Raising a lower bound with cutting planes, one fixed square at a time: 5 electrons in 4 orbitals of the radical C=CC[O]

The radical C₃H₅O (SMILES C=CC[O], with its heavy atoms numbered from the left). Bond lengths in Å: C3–H9 1.12. We keep 5 electrons in 4 localized ROHF/6-31G* orbitals of the doublet, and freeze the other 26. Filled in the mean field: 1 = sp(O), 2 = σ(C3–H9). Half filled: 3 = p(O). Empty: 4 = σ*(C3–H9).

Let a_p and b_p remove an up and a down electron from orbital p, and E_pq = a_p†a_q + b_p†b_q. Then H = Σ h_pq E_pq + ½ Σ (pq|rs) (E_pq E_rs − δ_qr E_ps) is defined by these rounded integrals, with h_pq = h_qp and (pq|rs) = (qp|rs) = (rs|pq). Any others are set to zero. That can drop small repulsion integrals. With that and the rounding, this H is only a model of the active space. Energies are in millihartree.
h11 = −3015, h22 = −2214, h33 = −2526, h44 = −1349, h12 = 6, h13 = 20, h14 = −4, h23 = 154, h24 = −115, h34 = −74
(11|11) = 881, (11|22) = 276, (11|33) = 713, (11|44) = 276, (22|22) = 662, (22|33) = 328, (22|44) = 616, (33|33) = 739, (33|44) = 324, (44|44) = 623
(12|12) = 3, (13|13) = 112, (14|14) = 5, (23|23) = 29, (24|24) = 150, (34|34) = 16
(11|12) = 8, (11|14) = 13, (11|23) = −77, (11|24) = 30, (11|34) = 61, (22|12) = −11, (22|13) = −11, (22|14) = −9, (22|23) = 62, (22|24) = 10, (22|34) = −25, (33|12) = 2, (33|14) = 6, (33|23) = −77, (33|24) = 35, (33|34) = 56, (44|12) = −9, (44|13) = −7, (44|14) = −7, (44|23) = 56, (44|24) = 4, (44|34) = −27
(12|13) = −15, (12|23) = −2, (12|24) = −3, (13|14) = 16, (13|24) = 3, (14|23) = −2, (14|24) = −2, (23|24) = −18, (23|34) = −17, (24|34) = 31

E₀ is the lowest energy of this finite-basis H for 5 electrons with total spin 1/2. ⟨H⟩ is linear in the moments γ_pq = ⟨E_pq⟩ and Γ(pq|rs) = ⟨E_pq E_rs⟩ − δ_qr γ_ps, the spin-free one- and two-electron reduced density matrices (RDMs). As H is real, we can take the state to be real, with γ_pq = γ_qp and Γ(pq|rs) = Γ(rs|pq) = Γ(qp|sr). Minimizing ⟨H⟩ over all values of the moments that meet a chosen set of necessary conditions is a semidefinite program, and gives a lower bound (the variational 2-RDM method, or bootstrap).

Our operators are the excitations E_pq, the triplet excitations M_pq = √6 b_p†a_q, the singlet pairs S_pq = b_q a_p + b_p a_q, the triplet pairs T_pq = √6 a_q a_p, the hole pairs S† and T†, and c_p = √2 a_p and c†. The square roots only clear fractions. Averaging a state over all directions of its spin leaves γ and Γ unchanged, so we always do so, for trial states too. Then γ and Γ determine the averages of our operators' products. Normal ordering gives
⟨E_pq†E_rs⟩ = δ_pr γ_qs + Γ(qp|rs)
⟨M_pq†M_rs⟩ = 3δ_pr γ_qs − Γ(qp|rs) − 2Γ(qs|rp)
⟨S_pq†S_rs⟩ = Γ(pr|qs) + Γ(ps|qr)
For holes, add 2δ_pq w_rs + 2δ_rs w_pq − δ_ps w_rq − δ_rq w_ps to each Γ(pq|rs), where w = δ − γ.

The N-representability conditions that we impose are:
- Sum rules, two for the number of electrons and one for the total spin: Σ γ_pp = 5, Σ_r Γ(pq|rr) = 4γ_pq and Σ Γ(pq|qp) = −4.
- Box bounds: 0 ≤ γ_pp ≤ 2, 0 ≤ Γ(pp|qq) ≤ 4, and any other γ is within ±1 and Γ within ±2.
- ⟨A†A⟩ ≥ 0 for each single operator A above.
- The square O†O has ⟨O†O⟩ ≥ 0 for every real combination O of the operators in a chosen basis, so that their moment matrix ⟨A†B⟩ is positive semidefinite. It has a block for each type of operator, and the constant 1 counts as type E. Complete blocks give the P (S, T), Q (S†, T†) and G (E, M) conditions.

This H is small enough to diagonalize, so we do that first. To make a trial state, we take the main kets of the exact lowest state, and optimize and round their amplitudes. This trial state, which we don't normalize, gives an upper bound. In its kets, pq creates the singlet pair a_p†b_q† + a_q†b_p†, pp creates a_p†b_p†, and a lone p creates a_p†.
ψ = 500|11 22 3⟩ − 45|11 44 3⟩ − 12|11 34 2⟩ + 12|11 44 2⟩ − 8|11 33 4⟩ − 6|11 24 3⟩ + 4|22 33 4⟩ − 3|11 22 4⟩
Its energy is U ≈ −8417.268, and its correlation energy, counted from its first ket, is 15.3. The orbitals hold 2.00, 1.98, 1.00 and 0.02 electrons. By the gap we mean U minus the lower bound, and by a gain or loss a rise or fall of the lower bound. We also solve with complete blocks beforehand, and use that bound and E₀ to judge our progress and decide when to stop.

We start with the operators that come nearest to annihilating ψ, those whose ⟨A†A⟩ in ψ is under 0.5 times its average over all states with this number and spin:
Block E: E12, E13, E14, E21, E23, E24, E33, E34, E44
Block M: all but M31, M32, M33, M41, M42 and M43
Block S: S14, S24, S33, S34, S44
Block S†: all but S34† and S44†
Block T: T14, T24, T34
Block T†: all but T34†
Block c: c4
Block c†: c1†, c2†
The bound is then −9068.

Instead of enlarging the basis, we now add cutting planes: single conditions ⟨O†O⟩ ≥ 0, in which O has up to 4 terms with fixed coefficients. The most violated cut on a few operators is the lowest eigenvector of their moment matrix at the minimizer. We also try 1 − θ times that matrix plus θ times the trial state's, which favours an O that nearly annihilates ψ. The eigenvectors are scaled and rounded to integers.

If the square averages to −v at the minimizer and to s in ψ, then moving the minimizer a fraction v/(v + s) of the way to ψ satisfies the cut. So its gain has the ceiling gap × v/(v + s). At each step we search all the operators, in the basis or not, for small sets that give a violated cut, and shortlist up to ten by cheap estimates that use ψ. We make their cuts for θ = 0, 0.5, 0.8 and 0.95, and discard any that the minimizer satisfies. We try the rest by solving again, and keep the best. Those that we show or work through are picked afterwards: the winner, and a random sample that favours cuts from the same set. Choices are made before rounding, and ties or very near ties are broken arbitrarily. Gains, losses and computed bounds follow from the rounded gaps, so a very small gain or loss shows as zero. Moments, matrix entries, weights and other diagnostics are each rounded from unrounded values, so they can disagree in the last digits, or show as zero when small. Numbers are computed in floating point unless they are called proved. Proved bounds are rounded outwards, and the windows between them come from the printed numbers, as do percentages. By the minimizer we mean the optimal moments, taken near their analytic centre if they aren't unique.

The dual solution is a certificate: it writes ⟨H⟩ as the bound plus nonnegative terms, such as weighted squares. A term's slack is its value in ψ, so the slacks add up to the gap and show where the bound, or ψ, falls short. In a tight certificate, an operator's square can therefore have a large weight only if the operator nearly annihilates ψ. A certificate's split into squares isn't unique, so squares that we quote in different places can come from different splits.

Step 1. The gap is 651. We try 21 cuts, and show 7.
Slack in each block or other part of the certificate, leaving out any that rounds to zero: box bounds 636, E 8, M 6, S† 1.
The minimizer has Γ(23|24) = 2 (0.02 in ψ; coefficient −36 in ⟨H⟩, counting every term with this moment) and Γ(24|34) = −2 (−0.02 in ψ; coefficient 62 in ⟨H⟩). For A = S22, B = S23, C = S34 and D = S44,
⟨A†A⟩ = 2Γ(22|22) = 4.00
⟨A†B⟩ = 2Γ(22|23) = 0.00, ⟨B†B⟩ = Γ(22|33) + Γ(23|32) = 1.00
⟨A†C⟩ = 2Γ(23|24) = 4, ⟨B†C⟩ = Γ(23|34) + Γ(24|33) = 2.02, ⟨C†C⟩ = Γ(33|44) + Γ(34|43) = 0.00
⟨A†D⟩ = 2Γ(24|24) = −4, ⟨B†D⟩ = 2Γ(24|34) = −4, ⟨C†D⟩ = 2Γ(34|44) = 0.00, ⟨D†D⟩ = 2Γ(44|44) = 0
In ψ, these entries are 3.96; 0.00, 0.99; 0.03, 0.04, 0.01; −0.356, −0.048, −0.005, 0.034.
θ | O | ⟨O†O⟩ | in ψ | ceiling | gain
0 | A + B − C + D | −23 | 4.1 | 553 | 250
0.5 | 2D + A + B − C | −39 | 3.4 | 599 | 310
0.8 | 3D + 2B − 2C + A | −96 | 5.2 | 618 | 248
0.95 | 5D − 3C + A + B | −111 | 1.6 | 642 | 339
0 | 2 S44 + S22 + S23 | −27 | 3.5 | 576 | 208
0 | S22† + S23† − S34† + S44† | −23 | 4.0 | 555 | 250
0.95 | 6 S22† − S34† + S44† | −91 | 1.5 | 640 | 137
We keep the square of 5 S44 − 3 S34 + S22 + S23. To see why S44 and S22 go together, note that S44|11 44 3⟩ = S22|11 22 3⟩. These kets have amplitudes −45 and 500 in ψ, so they cancel in S44 + 0.09 S22. Its square averages to 0.0023 in ψ, against 0.034 for S44 alone.

Step 2. The gap is 312. We try 19 cuts, and show 6.
Terms with most slack, taking at most one from each block: 88(2 + Γ(24|24)) has 160; 32(2 + Γ(13|14)) has 64.
The minimizer has Γ(24|24) = −2 (−0.18 in ψ; coefficient 150 in ⟨H⟩). For A = S22† and B = S44†,
⟨A†A⟩ = 4 − 4γ22 + 2Γ(22|22) = 0
⟨A†B⟩ = 2Γ(24|24) = −4, ⟨B†B⟩ = 4 − 4γ44 + 2Γ(44|44) = 4.00
In ψ, these entries are 0.033; −0.356, 3.96.
θ | O | ⟨O†O⟩ | in ψ | ceiling | gain
0 | 2A + B | −12 | 2.7 | 255 | 132
0.8 | 3A + B | −20 | 2.1 | 282 | 147
0.95 | 7A + B | −52 | 0.6 | 308 | 164
0.8 | 3 E24 + E42 | −10 | 1.1 | 281 | 147
0.95 | 7 M24 − M42 | −78 | 1.0 | 308 | 164
0.95 | 7 S44 + S22 | −52 | 0.7 | 308 | 164
We keep the square of 7 S22† + S44†. Note that S22†|11 44 3⟩ = S44†|11 22 3⟩. These kets have amplitudes −45 and 500 in ψ, so they cancel in S22† + 0.09 S44†. Its square averages to 0.0010 in ψ, against 0.033 for S22† alone.

Step 3. The gap is 148.2. We try 32 cuts, and show 7.
Terms with most slack: 32(2 + Γ(13|14)) has 64; 15(2 − Γ(23|34)) has 30.
The minimizer has Γ(13|14) = −2 (−0.01 in ψ; coefficient 32 in ⟨H⟩). For A = S11† and B = S34†,
⟨A†A⟩ = 4 − 4γ11 + 2Γ(11|11) = 0
⟨A†B⟩ = 2Γ(13|14) = −4, ⟨B†B⟩ = 2 − γ33 − γ44 + Γ(33|44) + Γ(34|43) = 1.00
In ψ, these entries are 0.00; −0.016, 0.99.
θ | O | ⟨O†O⟩ | in ψ | ceiling | gain
0 | A + B | −7.0 | 1.0 | 130 | 56.0
0.8 | 2A + B | −15 | 0.9 | 140 | 60.0
0.95 | 4A + B | −31 | 0.9 | 144 | 62.0
0.5 | 2 M14 − M31 | −21 | 2.9 | 130 | 56.0
0.95 | 14 M14 − M31 − M41 + M42 | −489 | 14 | 144 | 25.1
0.8 | 4 M14 − M31 + M42 | −87 | 8.8 | 135 | 14.5
0 | M24 − M32 | −9.0 | 3.1 | 110 | 1.8
We keep the square of 4 S11† + S34†. Since S11† puts an electron into the nearly full sp(O), it nearly annihilates ψ, and its square averages to only 0.0003 there.

Step 4. The gap is 86.2. We try 20 cuts, and show 6.
Slack by part: box bounds 71, E 4, cuts 9, T† 2.
Terms with most slack: 15(2 − Γ(23|34)) has 30; 6.0(2 + Γ(13|24)) has 12.
The minimizer has Γ(23|34) = 2 (0.04 in ψ; coefficient −34 in ⟨H⟩). For A = S23† and B = S34†,
⟨A†A⟩ = 2 − γ22 − γ33 + Γ(22|33) + Γ(23|32) = 0.00
⟨A†B⟩ = −γ24 + Γ(23|34) + Γ(24|33) = 2.00, ⟨B†B⟩ = 2 − γ33 − γ44 + Γ(33|44) + Γ(34|43) = 1.00
In ψ, these entries are 0.01; 0.039, 0.992.
θ | O | ⟨O†O⟩ | in ψ | ceiling | gain
0 | A − B | −3.0 | 0.92 | 66 | 23.1
0.5 | 2A − B | −7.0 | 0.88 | 77 | 27.0
0.95 | 6A − B | −23 | 0.9 | 83 | 29.5
0 | E23 − E43 | −3.0 | 0.92 | 66 | 23.1
0.95 | 6 E34 − E32 | −23 | 0.9 | 83 | 29.4
0.8 | 3 M24 − M32 | −33 | 3.7 | 78 | 2.2
We keep the square of 6 S23† − S34†. Since S23† puts an electron into the nearly full σ(C3–H9), it nearly annihilates ψ, and its square averages to only 0.010 there.

Step 5. The gap is 56.7. We try 31 cuts, and show 8.
Terms with most slack: 6.0(2 + Γ(13|24)) has 12; 5.0(2 + Γ(14|14)) has 10; 4.0(2 − Γ(14|23)) has 8.
The minimizer has Γ(13|24) = −2 (0.00 in ψ; coefficient 6 in ⟨H⟩). For A = E13 and B = E42,
⟨A†A⟩ = γ33 + Γ(13|31) = 0
⟨A†B⟩ = Γ(13|24) = −2, ⟨B†B⟩ = γ22 + Γ(24|42) = 2.00
In ψ, these entries are 0.00; 0, 1.98.
θ | O | ⟨O†O⟩ | in ψ | ceiling | gain
0 | 2A + B | −6.0 | 2.0 | 43 | 9.0
0.8 | 4A + B | −14 | 2.0 | 50 | 10.5
0.95 | 14A + B | −54 | 2.0 | 55 | 11.6
0.95 | 8 E14 − 4 E24 − E32 + E41 | −93 | 3.4 | 55 | 20.1
0.5 | 2 E24 + E31 | −7.0 | 1.1 | 49 | 10.5
0.8 | 2 S11† − 2 S12† + S44† | −28 | 4.0 | 50 | 14.0
0.95 | 19 T34 + T12 | −146 | 15 | 51 | 15.3
0.5 | 2 T12† + T34† | −13 | 3.0 | 46 | 13.0
We keep the square of 8 E14 − 4 E24 − E32 + E41.

Step 6. The gap is 36.6. We try 28 cuts, and show 8.
Slack by part: box bounds 19.6, E 3.5, cuts 10.5, M 0.2, S 0.4, S† 0.3, T† 2.1.
Terms with most slack: 6.0(2 + Γ(13|24)) has 12; the square of S44 − 0.6 S34 + 0.2 S22 + 0.2 S23 with weight 78 has 5.
The minimizer has Γ(13|24) = −2 (0.00 in ψ; coefficient 6 in ⟨H⟩). For A = E13 and B = E42,
⟨A†A⟩ = γ33 + Γ(13|31) = 0
⟨A†B⟩ = Γ(13|24) = −2, ⟨B†B⟩ = γ22 + Γ(24|42) = 2.00
In ψ, these entries are 0.00; 0, 1.98.
θ | O | ⟨O†O⟩ | in ψ | ceiling | gain
0 | 2A + B | −6.0 | 2.0 | 27.5 | 9.0
0.8 | 4A + B | −14 | 2.0 | 32 | 10.5
0.95 | 14A + B | −54 | 2.0 | 35 | 11.5
0.5 | M14 − M24 − M32 | −21 | 2.9 | 32 | 4.3
0.5 | 2 M14 − M32 | −20 | 3.0 | 32 | 7.5
0.8 | 4 M23 − M41 | −40 | 6.4 | 32 | 7.5
0.5 | S12 + S34 − S44 | −14 | 2.0 | 32 | 5.4
0.95 | 11 S12† + 2 S34† − S44† | −248 | 7.9 | 35 | 6.5
We keep the square of 14 E13 + E42.

Step 7. The gap is 25.06. We try 32 cuts, and show 8.
Slack by part: box bounds 7.6, E 3.6, cuts 10.9, M 0.2, S 0.4, S† 0.3, T† 2.1.
The minimizer has Γ(14|14) = −2 (0.00 in ψ; coefficient 5 in ⟨H⟩) and Γ(14|24) = 2 (0.00 in ψ; coefficient −4 in ⟨H⟩). For A = M14, B = M24, C = M32 and D = M41,
⟨A†A⟩ = 3γ44 − 2Γ(11|44) − Γ(14|41) = 0
⟨A†B⟩ = −2Γ(12|44) − Γ(14|42) = 0, ⟨B†B⟩ = 3γ44 − 2Γ(22|44) − Γ(24|42) = 0.00
⟨A†C⟩ = −2Γ(13|24) − Γ(14|23) = 1.95, ⟨B†C⟩ = −3Γ(23|24) = −6, ⟨C†C⟩ = 3γ22 − 2Γ(22|33) − Γ(23|32) = 3.00
⟨A†D⟩ = −3Γ(14|14) = 6, ⟨B†D⟩ = −3Γ(14|24) = −6, ⟨C†D⟩ = −2Γ(12|34) − Γ(14|32) = 0, ⟨D†D⟩ = 3γ11 − 2Γ(11|44) − Γ(14|41) = 6.00
In ψ, these entries are 0.00; 0, 0.05; 0, −0.05, 2.97; 0, 0, 0, 5.94.
θ | O | ⟨O†O⟩ | in ψ | ceiling | gain
0 | A − B − C − D | −31 | 8.9 | 19.5 | 3.87
0.5 | 2B − A + C + D | −55 | 8.9 | 21.6 | 4.70
0.8 | 3B − 2A + C + D | −95 | 9.1 | 22.9 | 5.13
0.95 | 8A − 6B − C − D | −262 | 10 | 24.1 | 4.21
0 | 2 E14 − E42 | −6.0 | 2.0 | 18.8 | 3.00
0.8 | 4 M14 + M42 | −42 | 5.9 | 22.0 | 3.50
0.5 | 2 M24 + M32 + M41 | −39 | 8.9 | 20.4 | 4.04
0 | 2 S12† − S44† | −12 | 4.0 | 18.8 | 3.00
We keep the square of 3 M24 − 2 M14 + M32 + M41.

Step 8. The gap is 19.93. We try 19 cuts, and show 7.
Terms with most slack: the square of S44 − 0.6 S34 + 0.2 S22 + 0.2 S23 with weight 77 has 5; the square of T23† − 0.2 T24† + 0.13 T14† − 0.05 T12† + … with weight 86 has 2.0.
The minimizer has Γ(14|24) = 2 (0.00 in ψ; coefficient −4 in ⟨H⟩). For A = E14 and B = E42,
⟨A†A⟩ = γ44 + Γ(14|41) = 0
⟨A†B⟩ = Γ(14|24) = 2, ⟨B†B⟩ = γ22 + Γ(24|42) = 2.00
In ψ, these entries are 0.00; 0, 1.98.
θ | O | ⟨O†O⟩ | in ψ | ceiling | gain
0 | 2A − B | −6.0 | 2.0 | 14.9 | 1.26
0.8 | 4A − B | −14 | 2.0 | 17.4 | 1.47
0.95 | 15A − B | −58 | 2.0 | 19.3 | 1.63
0.8 | 4 E24 − E41 | −14 | 2.3 | 17.1 | 1.47
0.5 | 2 M14 + M42 | −18 | 5.9 | 15.0 | 1.26
0 | M24 − M32 | −9.0 | 3.1 | 14.8 | 0.30
0.5 | 2 S12† − S44† | −12 | 4.0 | 14.9 | 1.26
We keep the square of 15 E14 − E42.

Step 9. The gap is 18.30. We try 17 cuts, and show 6.
Slack by part: box bounds 0.3, E 3.6, cuts 11.5, M 0.2, S 0.4, S† 0.3, T† 2.0.
The minimizer has γ22 = 1.999 (1.982 in ψ). For A = S22† and B = S44†,
⟨A†A⟩ = 4 − 4γ22 + 2Γ(22|22) = 0.001
⟨A†B⟩ = 2Γ(24|24) = −0.288, ⟨B†B⟩ = 4 − 4γ44 + 2Γ(44|44) = 4.00
In ψ, these entries are 0.033; −0.356, 3.96.
θ | O | ⟨O†O⟩ | in ψ | ceiling | gain
0 | 12A + B | −2.8 | 0.17 | 17.3 | 4.75
0.5 | 11A + B | −2.2 | 0.12 | 17.4 | 4.35
0.8 | 40 M14 − M31 | −12 | 1.4 | 16.4 | 1.55
0.5 | 2 M24 − M31 | −13 | 3.2 | 14.7 | 0.22
0.8 | 11 M24 − M42 | −3.4 | 0.51 | 15.9 | 4.16
0.5 | 11 S11† + S34† | −1.7 | 0.67 | 13.1 | 1.27
We keep the square of 12 S22† + S44†.

Step 10. The gap is 13.55. We try 20 cuts, and show 7.
Slack by part: box bounds 0.3, E 1.2, cuts 9.9, M 0.8, S 0.8, S† 0.3, T† 0.3.
Terms with most slack: the square of S44 − 0.6 S34 + 0.2 S22 + 0.2 S23 with weight 78 has 4.9; the square of S11† + 0.25 S34† with weight 32 has 1.7; the square of E23 + 0.11 E24 − 0.11 E12 − 0.11 E33 + … with weight 57 has 1.2.
The minimizer has Γ(13|14) = −0.06 (−0.01 in ψ; coefficient 32 in ⟨H⟩). For A = S11† and B = S34†,
⟨A†A⟩ = 4 − 4γ11 + 2Γ(11|11) = 0
⟨A†B⟩ = 2Γ(13|14) = −0.1239, ⟨B†B⟩ = 2 − γ33 − γ44 + Γ(33|44) + Γ(34|43) = 0.99
In ψ, these entries are 0.00025; −0.0158, 0.99.
θ | O | ⟨O†O⟩ | in ψ | ceiling | gain
0 | 7A + B | −0.74 | 0.78 | 6.6 | 0.85
0.5 | 11A + B | −1.7 | 0.67 | 9.7 | 1.26
0.8 | 21A + B | −4.2 | 0.44 | 12.3 | 1.60
0.95 | 40A + B | −8.9 | 0.13 | 13.4 | 1.77
0.5 | 14 M22 + M32 | −5.9 | 3.8 | 8.2 | 0.30
0 | 8 S24† + S34† | −0.63 | 1.0 | 5.2 | 0.11
0 | 8 T24† + T34† | −1.8 | 3.1 | 5.0 | 0.10
We keep the square of 40 S11† + S34†. Note that S11†|22 33 4⟩ = −2 S34†|11 22 3⟩. These kets have amplitudes 4 and 500 in ψ, so they cancel in S11† + 0.016 S34†. Its square averages to 0.0000003 in ψ, against 0.00025 for S11† alone.

Step 11. The gap is 11.78. We try 20 cuts, and show 6.
The minimizer has Γ(22|23) = 0.11 (0.00 in ψ; coefficient 124 in ⟨H⟩). For A = M22 and B = M32,
⟨A†A⟩ = 3γ22 − 3Γ(22|22) = 0.001
⟨A†B⟩ = −3Γ(22|23) = −0.332, ⟨B†B⟩ = 3γ22 − 2Γ(22|33) − Γ(23|32) = 2.98
In ψ, these entries are 0.0043; 0.001, 2.97.
θ | O | ⟨O†O⟩ | in ψ | ceiling | gain
0 | 8A + B | −2.3 | 3.3 | 4.8 | 0.14
0.5 | 14A + B | −6.1 | 3.8 | 7.3 | 0.33
0.8 | 30A + B | −16 | 6.9 | 8.2 | 0.51
0.8 | 5 E14 + 2 E32 + E41 | −50 | 6.0 | 10.5 | 0.26
0.8 | 3 M24 − M31 | −21 | 3.5 | 10.1 | 0.24
0.5 | 7 S33 − S23 | −1.8 | 1.1 | 7.3 | 0.31
We keep the square of 30 M22 + M32.

Steps 12 to 16, showing only what we keep:
step | gap | θ | O | ⟨O†O⟩ | in ψ | ceiling | gain
12 | 11.27 | 0.5 | 13 S23† − S34† | −1.1 | 1.7 | 4.4 | 0.59
13 | 10.68 | 0.95 | 18 M14 − M41 | −168 | 6.0 | 10.3 | 0.32
14 | 10.36 | 0.95 | 8 S22† − S34† | −12 | 2.6 | 8.5 | 0.29
15 | 10.07 | 0.5 | 40 E13 + E42 | −3.6 | 2.2 | 6.3 | 0.26
16 | 9.81 | 0.8 | 11 E14 + 6 E34 − E32 | −5.1 | 0.91 | 8.3 | 0.27

With 16 cuts, the bound is −8426.81 and the gap is 9.54. We stop here to keep the program small. These are the cuts' weights in the final certificate, and what each is now worth:
step | gain when added | weight now | loss if removed now
1 | 339 | 3.1 | 147.5
2 | 164 | 0 | 0.00
3 | 62.0 | 0 | 0.00
4 | 29.5 | 0 | 0.00
5 | 20.1 | 0.15 | 2.22
6 | 11.5 | 0 | 0.00
7 | 5.13 | 0 | 0.00
8 | 1.63 | 0.093 | 2.51
9 | 4.75 | 1.8 | 5.20
10 | 1.77 | 0.20 | 1.79
11 | 0.51 | 0.067 | 1.10
12 | 0.59 | 0.56 | 0.63
13 | 0.32 | 0.024 | 0.89
14 | 0.29 | 0 | 0.00
15 | 0.26 | 0.075 | 0.27
16 | 0.27 | 0.073 | 0.27
Putting the cuts' terms into the basis instead (9 more operators), so that the solver can choose the coefficients, leaves a gap of 2.068.

Completing every block, which gives all of P, Q and G, would leave a gap of 0.296. Adding the T1 and T2 conditions as well, ⟨O†O + OO†⟩ ≥ 0 for every cubic O, would leave 0.048.

The sum-of-squares certificate for the conditions that we chose, rounded to rational numbers and verified in exact arithmetic, proves E₀ ≥ −8426.81.

With the trial state, we have proved −8426.81 ≤ E₀ ≤ −8417.26, a window of 9.55, or 62% of ψ's correlation energy. Our earlier diagonalization gave E₀ ≈ −8417.31, so the lower bound is off by 9.50 and the upper by 0.05.